An exotic atom with two p̄, one K⁻ and three π⁻ around a charge 7

Two p̄, one K⁻ and three π⁻, with masses rounded to 6.7, 7/2 and 1, move in the continuum around a fixed point charge, with Coulomb forces alone: H = Σ (pᵢ²/(2mᵢ) − 7/rᵢ) + Σ 1/rᵢⱼ. The p̄ are spin-½ fermions. The π⁻ are bosons. Bound the lowest energy E.

Final and intermediate bounds are rounded outwards (lower ones down, upper ones up). Gaps come from the printed bounds.

1. No repulsion. The 1s orbitals have exponents 46.9, 49/2 and 7 and energies −164.15, −343/4 and −49/2, so E ≥ −2·164.15 − 343/4 − 3·(49/2) ≥ −487.6.

2. Pair projections. By Cauchy–Schwarz, 1/rᵢⱼ is at least 1/⟨rᵢⱼ⟩ times the projector on both being in 1s. For 1s exponents a and b, ⟨r⟩ = 3/(2a) + 3/(2b) − (3a² + 7ab + 3b²)/(2(a + b)³). With lengths in units of 1/7:
p̄p̄: ⟨r⟩ = 35/(16·6.7) ≤ 0.3265, and 7/0.3265 ≥ 21.43
p̄K⁻: ⟨r⟩ = 3/13.4 + 3/7 − (3·6.7² + 7·6.7·(7/2) + 3·(7/2)²)/(2·10.2³) ≤ 0.4944, and 7/0.4944 ≥ 14.15
p̄π⁻: ⟨r⟩ = 3/13.4 + 3/2 − (3·6.7² + 7·6.7 + 3·1²)/(2·7.7³) ≤ 1.522, and 7/1.522 ≥ 4.59
K⁻π⁻: ⟨r⟩ = 3/7 + 3/2 − (3·(7/2)² + 7·(7/2) + 3·1²)/(2·(9/2)³) ≤ 1.577, and 7/1.577 ≥ 4.43
π⁻π⁻: ⟨r⟩ = 35/16 ≤ 2.188, and 7/2.188 ≥ 3.19
Leaving 1s costs at least 123.1 for p̄, 64.3 for K⁻ and 18.3 for π⁻. The projectors commute, so it's enough to list the extra energy by how many of each species stay in 1s:
(2, 1, 3): 21.43 + 2·14.15 + 6·4.59 + 3·4.43 + 3·3.19 = 100.13
(2, 1, 2): 18.3 + 21.43 + 2·14.15 + 4·4.59 + 2·4.43 + 3.19 = 98.44
(2, 1, 1): 2·18.3 + 21.43 + 2·14.15 + 2·4.59 + 4.43 = 99.94
(2, 1, 0): 3·18.3 + 21.43 + 2·14.15 = 104.63
(2, 0, 3): 64.3 + 21.43 + 6·4.59 + 3·3.19 = 122.84
(2, 0, 2): 64.3 + 18.3 + 21.43 + 4·4.59 + 3.19 = 125.58
(1, 1, 3): 123.1 + 14.15 + 3·4.59 + 3·4.43 + 3·3.19 = 173.88
In all other cases the excitations alone cost more than the first row. The least is at (2, 1, 2), so E ≥ −487.55 + 98.44 ≥ −389.2.

3. A trial state. The orbital e^(−ar) has ⟨p²⟩ = a² and ⟨1/r⟩ = a, and repels e^(−br) by ab(a² + 3ab + b²)/(a + b)³. Use e^(−44r) for p̄, e^(−20r) for K⁻ and e^(−4r) for π⁻, with opposite spins for the two p̄.
p̄: 44²/13.4 − 7·44 ≤ −163.5
K⁻: 20²/7 − 7·20 ≤ −82.8
π⁻: 4²/2 − 7·4 = −20
p̄p̄: ⟨1/r⟩ = 5·44/8 = 27.5
p̄K⁻: ⟨1/r⟩ = 44·20·(44² + 3·44·20 + 20²)/64³ ≤ 16.71
p̄π⁻: ⟨1/r⟩ = 44·4·(44² + 3·44·4 + 4²)/48³ ≤ 3.95
K⁻π⁻: ⟨1/r⟩ = 20·4·(20² + 3·20·4 + 4²)/24³ ≤ 3.80
π⁻π⁻: ⟨1/r⟩ = 5·4/8 = 2.5
E ≤ −2·163.5 − 82.8 − 3·20 + 27.5 + 2·16.71 + 6·3.95 + 3·3.80 + 3·2.5 ≤ −366.2.

Result: −389.2 ≤ E ≤ −366.2. The gap is 18.9% of the trial energy's rise above step 1, 121.4. The trial orbitals correspond to charges of about 6.57 for p̄, 5.71 for K⁻ and 4.00 for π⁻. Step 2 is limited by the escape of one π⁻ from 1s, which saves 1.69 against (2, 1, 3).

Second case. Two p̄, one K⁻ and three π⁻, with masses rounded to 6.7, 7/2 and 1, move in the continuum around a fixed point charge, with Coulomb forces alone: H = Σ (pᵢ²/(2mᵢ) − 10/rᵢ) + Σ 1/rᵢⱼ.

1. No repulsion. The 1s orbitals have exponents 67, 35 and 10 and energies −335, −175 and −50, so E ≥ −2·335 − 175 − 3·50 = −995.

2. Pair projections. With lengths in units of 1/10:
p̄p̄: ⟨r⟩ = 35/(16·6.7) ≤ 0.3265, and 10/0.3265 ≥ 30.62
p̄K⁻: ⟨r⟩ = 3/13.4 + 3/7 − (3·6.7² + 7·6.7·(7/2) + 3·(7/2)²)/(2·10.2³) ≤ 0.4944, and 10/0.4944 ≥ 20.22
p̄π⁻: ⟨r⟩ = 3/13.4 + 3/2 − (3·6.7² + 7·6.7 + 3·1²)/(2·7.7³) ≤ 1.522, and 10/1.522 ≥ 6.57
K⁻π⁻: ⟨r⟩ = 3/7 + 3/2 − (3·(7/2)² + 7·(7/2) + 3·1²)/(2·(9/2)³) ≤ 1.577, and 10/1.577 ≥ 6.34
π⁻π⁻: ⟨r⟩ = 35/16 ≤ 2.188, and 10/2.188 ≥ 4.57
Leaving 1s costs at least 251.2 for p̄, 131.2 for K⁻ and 37.5 for π⁻.
(2, 1, 3): 30.62 + 2·20.22 + 6·6.57 + 3·6.34 + 3·4.57 = 143.21
(2, 1, 2): 37.5 + 30.62 + 2·20.22 + 4·6.57 + 2·6.34 + 4.57 = 152.09
(2, 1, 1): 2·37.5 + 30.62 + 2·20.22 + 2·6.57 + 6.34 = 165.54
(2, 1, 0): 3·37.5 + 30.62 + 2·20.22 = 183.56
(2, 0, 3): 131.2 + 30.62 + 6·6.57 + 3·4.57 = 214.95
(1, 1, 3): 251.2 + 20.22 + 3·6.57 + 3·6.34 + 3·4.57 = 323.86
In all other cases the excitations alone cost more than the first row. The least is at (2, 1, 3), so E ≥ −995 + 143.21 ≥ −851.8.

3. A trial state. Use e^(−64r) for p̄, e^(−30r) for K⁻ and e^(−7r) for π⁻, with opposite spins for the two p̄.
p̄: 64²/13.4 − 10·64 ≤ −334.3
K⁻: 30²/7 − 10·30 ≤ −171.4
π⁻: 7²/2 − 10·7 = −45.5
p̄p̄: ⟨1/r⟩ = 5·64/8 = 40
p̄K⁻: ⟨1/r⟩ = 64·30·(64² + 3·64·30 + 30²)/94³ ≤ 24.87
p̄π⁻: ⟨1/r⟩ = 64·7·(64² + 3·64·7 + 7²)/71³ ≤ 6.88
K⁻π⁻: ⟨1/r⟩ = 30·7·(30² + 3·30·7 + 7²)/37³ ≤ 6.55
π⁻π⁻: ⟨1/r⟩ = 5·7/8 ≤ 4.38
E ≤ −2·334.3 − 171.4 − 3·45.5 + 40 + 2·24.87 + 6·6.88 + 3·6.55 + 3·4.38 ≤ −812.6.

Result: −851.8 ≤ E ≤ −812.6. The gap is 21.5% of the trial energy's rise above step 1, 182.4. The trial orbitals correspond to charges of about 9.55 for p̄, 8.57 for K⁻ and 7.00 for π⁻.

Third case. Two p̄, one K⁻ and three π⁻, with masses rounded to 6.7, 7/2 and 1, move in the continuum around a fixed point charge, with Coulomb forces alone: H = Σ (pᵢ²/(2mᵢ) − 20/rᵢ) + Σ 1/rᵢⱼ.

1. No repulsion. The 1s orbitals have exponents 134, 70 and 20 and energies −1340, −700 and −200, so E ≥ −2·1340 − 700 − 3·200 = −3980.

2. Pair projections. With lengths in units of 1/20:
p̄p̄: ⟨r⟩ = 35/(16·6.7) ≤ 0.3265, and 20/0.3265 ≥ 61.25
p̄K⁻: ⟨r⟩ = 3/13.4 + 3/7 − (3·6.7² + 7·6.7·(7/2) + 3·(7/2)²)/(2·10.2³) ≤ 0.4944, and 20/0.4944 ≥ 40.45
p̄π⁻: ⟨r⟩ = 3/13.4 + 3/2 − (3·6.7² + 7·6.7 + 3·1²)/(2·7.7³) ≤ 1.522, and 20/1.522 ≥ 13.14
K⁻π⁻: ⟨r⟩ = 3/7 + 3/2 − (3·(7/2)² + 7·(7/2) + 3·1²)/(2·(9/2)³) ≤ 1.577, and 20/1.577 ≥ 12.68
π⁻π⁻: ⟨r⟩ = 35/16 ≤ 2.188, and 20/2.188 ≥ 9.14
Leaving 1s costs at least 1005 for p̄, 525 for K⁻ and 150 for π⁻.
(2, 1, 3): 61.25 + 2·40.45 + 6·13.14 + 3·12.68 + 3·9.14 = 286.45
(2, 1, 2): 150 + 61.25 + 2·40.45 + 4·13.14 + 2·12.68 + 9.14 = 379.21
(2, 0, 3): 525 + 61.25 + 6·13.14 + 3·9.14 = 692.51
(1, 1, 3): 1005 + 40.45 + 3·13.14 + 3·12.68 + 3·9.14 = 1150.33
In all other cases the excitations alone cost more than the first row. The least is at (2, 1, 3), so E ≥ −3980 + 286.45 ≥ −3693.6.

3. A trial state. Use e^(−130r) for p̄, e^(−66r) for K⁻ and e^(−17r) for π⁻, with opposite spins for the two p̄.
p̄: 130²/13.4 − 20·130 ≤ −1338.8
K⁻: 66²/7 − 20·66 ≤ −697.7
π⁻: 17²/2 − 20·17 = −195.5
p̄p̄: ⟨1/r⟩ = 5·130/8 = 81.25
p̄K⁻: ⟨1/r⟩ = 130·66·(130² + 3·130·66 + 66²)/196³ ≤ 53.56
p̄π⁻: ⟨1/r⟩ = 130·17·(130² + 3·130·17 + 17²)/147³ ≤ 16.58
K⁻π⁻: ⟨1/r⟩ = 66·17·(66² + 3·66·17 + 17²)/83³ ≤ 15.72
π⁻π⁻: ⟨1/r⟩ = 5·17/8 ≤ 10.63
E ≤ −2·1338.8 − 697.7 − 3·195.5 + 81.25 + 2·53.56 + 6·16.58 + 3·15.72 + 3·10.63 = −3594.9.

Result: −3693.6 ≤ E ≤ −3594.9. The gap is 25.6% of the trial energy's rise above step 1, 385.1. The trial orbitals correspond to charges of about 19.4 for p̄, 18.9 for K⁻ and 17.0 for π⁻.